Density-matrix bounds for H₂CNNO as it twists about C–N1, (6e, 6o)

The model geometry is Cs, with these bond lengths in Å: C–N1 1.26; N1–N2 1.20; N2–O 1.21; each C–H 1.08. Angles: N2–N1–C 154°, O–N2–N1 134°, H1–C–N1 120°. Dihedrals: N2–N1–C–H1 −93°, O–N2–N1–C 180°. From there the two halves turn rigidly about C–N1, until the dihedral H1–C–N1–N2 is θ = 0°, 30°, 60°, 90°, 120°, 150° and 180°. At each point H is the Coulomb Hamiltonian of 6 electrons in the 6 natural orbitals of a singlet CASSCF/cc-pVDZ solution, with 12 inner orbitals kept full. This finite model is defined by its integrals in double precision, and its lower bounds say nothing about the continuum.

Orbitals at 90° (main atomic weights):
1: σ(C–N1); N1 2p 35%, C 2p 33%, N1 2s 22%
2: mixed; O 2p 68%, N1 2p 17%
3: π(C–N1); N1 2p 47%, C 2p 47%
4: π*(C–N, N–N, N–O); N2 2p 29%, N1 2p 25%, C 2p 23%
5: π*(C–N, N–N, N–O); N1 2p 28%, C 2p 28%, N2 2p 25%
6: σ*(C–N1); C 2p 33%, N1 2s 26%, C 2s 23%

E(θ) is H's lowest singlet eigenvalue, in millihartree (mEh) from −222.617 hartree. The correlation energy will mean its depth below the restricted Hartree–Fock solution of H that is reached from Φ, the closed-shell determinant of these orbitals with most weight in that state. How do the lower bounds hold up along this path, and do MP2 or coupled cluster fall below them?

Energy bounds are rounded outwards (lower ones down, upper ones up), and MP2, CCSD and CCSD(T) energies towards E. The bounds' gaps, and the percentages that follow, come from the printed numbers.

⟨H⟩ is linear in the one- and two-electron density matrices (the moments), so its minimum under conditions that every state obeys is a lower bound, here certified in interval arithmetic. The minimizing moments are called the optimum. With annihilators a, occupations n = a†a and their total N, ⟨B†B⟩ ≥ 0 for any linear combination B of monomials aa (D), a†a† (Q) or a†a (G). For aaa (T1) or a†aa (T2), the three-electron terms cancel in ⟨B†B + BB†⟩ ≥ 0. The moments are spin-invariant, and obey the sum rules ⟨X(N − 6)⟩ = ⟨XS_z⟩ = 0 for X = 1 or a†a.

Full CI gives the trial state Ψ, which is numerically exact, so the gaps below are the lower bounds' own slack.
θ | natural occupations | weight of Φ | correlation energy | E ≤
0° | 1.98 1.92 1.88 0.13 0.07 0.02 | 0.89 | 110 | −40.637
30° | 1.98 1.92 1.90 0.11 0.07 0.02 | 0.91 | 103 | −74.142
60° | 1.98 1.92 1.92 0.09 0.07 0.02 | 0.92 | 97.5 | −92.148
90° | 1.98 1.93 1.92 0.08 0.07 0.02 | 0.92 | 96.0 | −97.043
120° | 1.98 1.92 1.92 0.09 0.07 0.02 | 0.91 | 98.3 | −89.663
150° | 1.98 1.92 1.90 0.11 0.07 0.02 | 0.90 | 104 | −68.740
180° | 1.98 1.93 1.86 0.14 0.06 0.02 | 0.89 | 111 | −32.473

Lower bounds, with each gap as a share of the correlation energy:
θ | DQ | DQG | DQG+T1 | DQG+T1+T2
0° | −218.7 (162%) | −44.49 (3.5%) | −41.595 (0.87%) | −40.722 (0.077%)
30° | −253.7 (174%) | −77.29 (3.1%) | −75.031 (0.86%) | −74.214 (0.070%)
60° | −276.2 (189%) | −95.54 (3.5%) | −93.061 (0.94%) | −92.227 (0.081%)
90° | −284.8 (196%) | −100.64 (3.7%) | −97.985 (0.98%) | −97.133 (0.094%)
120° | −272.6 (186%) | −92.98 (3.4%) | −90.568 (0.92%) | −89.740 (0.078%)
150° | −247.9 (172%) | −71.91 (3.0%) | −69.633 (0.86%) | −68.814 (0.071%)
180° | −209.5 (159%) | −37.89 (4.9%) | −33.531 (0.95%) | −32.586 (0.10%)
mean seconds | 0.1 | 0.2 | 0.4 | 1.9

Next is the DQG optimum, uncertified. An eigenvalue is the least value of a condition's mean square over B with coefficients of norm 1 (– if above −10⁻⁵).
θ | DQG gap | largest difference from Ψ's occupations | T1 eigenvalue | T2 eigenvalue | gap closed by T1
0° | 3.853 | 0.0083 | −0.0050 | −0.0065 | 75%
30° | 3.148 | 0.0069 | −0.0040 | −0.0059 | 72%
60° | 3.392 | 0.0065 | −0.0033 | −0.0050 | 73%
90° | 3.597 | 0.0061 | −0.0037 | −0.0056 | 74%
120° | 3.317 | 0.0066 | −0.0033 | −0.0051 | 73%
150° | 3.17 | 0.0068 | −0.0042 | −0.0059 | 72%
180° | 5.417 | 0.011 | −0.0060 | −0.0094 | 80%

At 90°, Ψ has the leading weights |222000⟩ 0.919, |202110⟩ 0.017, |220110⟩ 0.015 (digits are occupations of that point's natural orbitals, in order). The DQG optimum violates T1, for example on orbitals 1 [σ(C–N1)], 3 [π(C–N1)] and 6 [σ*(C–N1)]. Take B₁ = a₆↑a₃↓a₁↑ and B₂ = a₆↓a₃↑a₁↑ (braces are anticommutators).
rounded mean of | Ψ | DQG
{B₁†, B₁} = n₁↑n₃↓n₆↑ + (1−n₁↑)(1−n₃↓)(1−n₆↑) = 1 − n₁↑ − n₃↓ − n₆↑ + n₁↑n₃↓ + n₁↑n₆↑ + n₃↓n₆↑ | 0.0012 | 0.0008
{B₂†, B₂} = n₁↑n₃↑n₆↓ + (1−n₁↑)(1−n₃↑)(1−n₆↓) | 0.0021 | 0.0005
{B₁†, B₂} = [n₁↑ + (1−n₁↑)]a†₃↓a†₆↑a₆↓a₃↑ = a†₃↓a†₆↑a₆↓a₃↑ | 0.0015 | 0.0021
In the last column the cross term's size exceeds the Cauchy–Schwarz limit √(0.0008×0.0005) = 0.0006. For B = B₁ − B₂, ⟨B†B + BB†⟩ = 0.0008 + 0.0005 − 2×0.0021 = −0.0029, against 0.0003 in Ψ. Alone, this 2×2 block gives E ≥ −100.56, closing 2.2% of the gap.

That optimum also violates T2, for example on orbitals 1 [σ(C–N1)], 2 [mixed] and 6 [σ*(C–N1)]. Take B₁ = a†₁↓a₆↑a₂↓ and B₂ = a†₂↑a₆↑a₁↑.
rounded mean of | Ψ | DQG
{B₁†, B₁} = (1−n₁↓)n₂↓n₆↑ + n₁↓(1−n₂↓)(1−n₆↑) = n₁↓ − n₁↓n₂↓ − n₁↓n₆↑ + n₂↓n₆↑ | 0.0406 | 0.0383
{B₂†, B₂} = n₁↑(1−n₂↑)n₆↑ + (1−n₁↑)n₂↑(1−n₆↑) | 0.0008 | −0.0004
{B₁†, B₂} = [n₆↑ + (1−n₆↑)]a†₂↑a†₂↓a₁↓a₁↑ = a†₂↑a†₂↓a₁↓a₁↑ | 0.0010 | 0.0060
The last column's −0.0004 for B₂ is already impossible, and the cross term makes it worse. For B = B₁ − 4B₂, ⟨B†B + BB†⟩ = 0.0383 − 16×0.0004 − 8×0.0060 = −0.0161, against 0.0454 in Ψ. Alone, this 2×2 block gives E ≥ −100.61, closing 0.8% of the gap.

At 180°, where the DQG gap is largest in mEh, Ψ has the leading weights |222000⟩ 0.891, |220200⟩ 0.049, |211110⟩ 0.018. The DQG optimum violates T2, for example on orbitals 2 [π(C–N1)], 3 [π(N2–O)], 4 [π*(N2–O)] and 5 [π*(C–N1, N1–N2)]. Take B₁ = a†₃↓a₅↑a₂↑, B₂ = a†₅↓a₅↑a₄↑ and B₃ = a†₄↓a₅↑a₄↑.
rounded mean of | Ψ | DQG
{B₁†, B₁} = n₂↑(1−n₃↓)n₅↑ + (1−n₂↑)n₃↓(1−n₅↑) = n₃↓ − n₂↑n₃↓ + n₂↑n₅↑ − n₃↓n₅↑ | 0.0118 | 0.0081
{B₂†, B₂} = n₄↑n₅↑(1−n₅↓) + (1−n₄↑)(1−n₅↑)n₅↓ | 0.0047 | 0.0059
{B₃†, B₃} = n₄↑(1−n₄↓)n₅↑ + (1−n₄↑)n₄↓(1−n₅↑) | 0.0024 | 0.0040
{B₁†, B₂} = [n₅↑ + (1−n₅↑)]a†₂↑a†₅↓a₄↑a₃↓ = a†₂↑a†₅↓a₄↑a₃↓ | 0.0031 | 0.0047
{B₁†, B₃} = [n₅↑ + (1−n₅↑)]a†₂↑a†₄↓a₄↑a₃↓ = a†₂↑a†₄↓a₄↑a₃↓ | 0.0018 | 0.0035
{B₂†, B₃} = −[n₄↑n₅↑ − (1−n₄↑)(1−n₅↑)]a†₄↓a₅↓ = (1 − n₄↑ − n₅↑)a†₄↓a₅↓ | −0.0020 | −0.0038
For B = B₁ − B₂ − B₃, the last column gives ⟨B†B + BB†⟩ = 0.0081 + 0.0059 + 0.0040 − 2×0.0047 − 2×0.0035 − 2×0.0038 = −0.0060, against 0.0051 in Ψ. Alone, this 3×3 block gives E ≥ −37.75, closing 2.6% of the gap.

That optimum also violates T1, for example on orbitals 1 [σ(C–N1)], 2 [π(C–N1)], 3 [π(N2–O)] and 6 [σ*(C–N1)]. Take B₁ = a₆↑a₃↑a₁↑ and B₂ = a₆↑a₂↑a₁↑.
rounded mean of | Ψ | DQG
{B₁†, B₁} = n₁↑n₃↑n₆↑ + (1−n₁↑)(1−n₃↑)(1−n₆↑) = 1 − n₁↑ − n₃↑ − n₆↑ + n₁↑n₃↑ + n₁↑n₆↑ + n₃↑n₆↑ | 0.0007 | 0.0000
{B₂†, B₂} = n₁↑n₂↑n₆↑ + (1−n₁↑)(1−n₂↑)(1−n₆↑) | 0.0002 | −0.0003
{B₁†, B₂} = [n₁↑n₆↑ − (1−n₁↑)(1−n₆↑)]a†₃↑a₂↑ = −(1 − n₁↑ − n₆↑)a†₃↑a₂↑ | −0.0003 | −0.0009
The last column's −0.0003 for B₂ is already impossible, and the cross term makes it worse. For B = B₁ + B₂, ⟨B†B + BB†⟩ = 0.0000 − 0.0003 − 2×0.0009 = −0.0021, against 0.0003 in Ψ. Alone, this 2×2 block gives E ≥ −37.77, closing 2.2% of the gap.

MP2, CCSD (iterated from the CISD amplitudes) and CCSD(T) are floating-point values for the same H, on the restricted Hartree–Fock solution that Φ relaxes to.
θ | HOMO–LUMO gap (hartree) | MP2 | CCSD | CCSD(T)
0° | 0.55 | −3.7 | −40.00 | −40.38
30° | 0.61 | −41.7 | −73.70 | −73.93
60° | 0.66 | −63.1 | −91.83 | −91.963
90° | 0.67 | −69.1 | −96.77 | −96.873
120° | 0.66 | −60.0 | −89.32 | −89.473
150° | 0.60 | −35.4 | −68.27 | −68.52
180° | 0.54 | 5.4 | −31.80 | −32.274
All the values shown lie above the upper bounds, and so above E.

One point's lower bound and another's upper bound enclose E(180°) − E(90°), which the trial energies put at 64.57.
conditions | at least | at most | width over that
DQG | −37.89 − (−97.043) = 59.153 | −32.473 − (−100.64) = 68.167 | 14%
DQG+T1 | −33.531 − (−97.043) = 63.512 | −32.473 − (−97.985) = 65.512 | 3.1%
DQG+T1+T2 | −32.586 − (−97.043) = 64.457 | −32.473 − (−97.133) = 64.66 | 0.31%
DQG proves that 90° is the lowest of these points in this orbital space, whereas DQ cannot rule out 0°, 30°, 60°, 120°, 150° or 180°.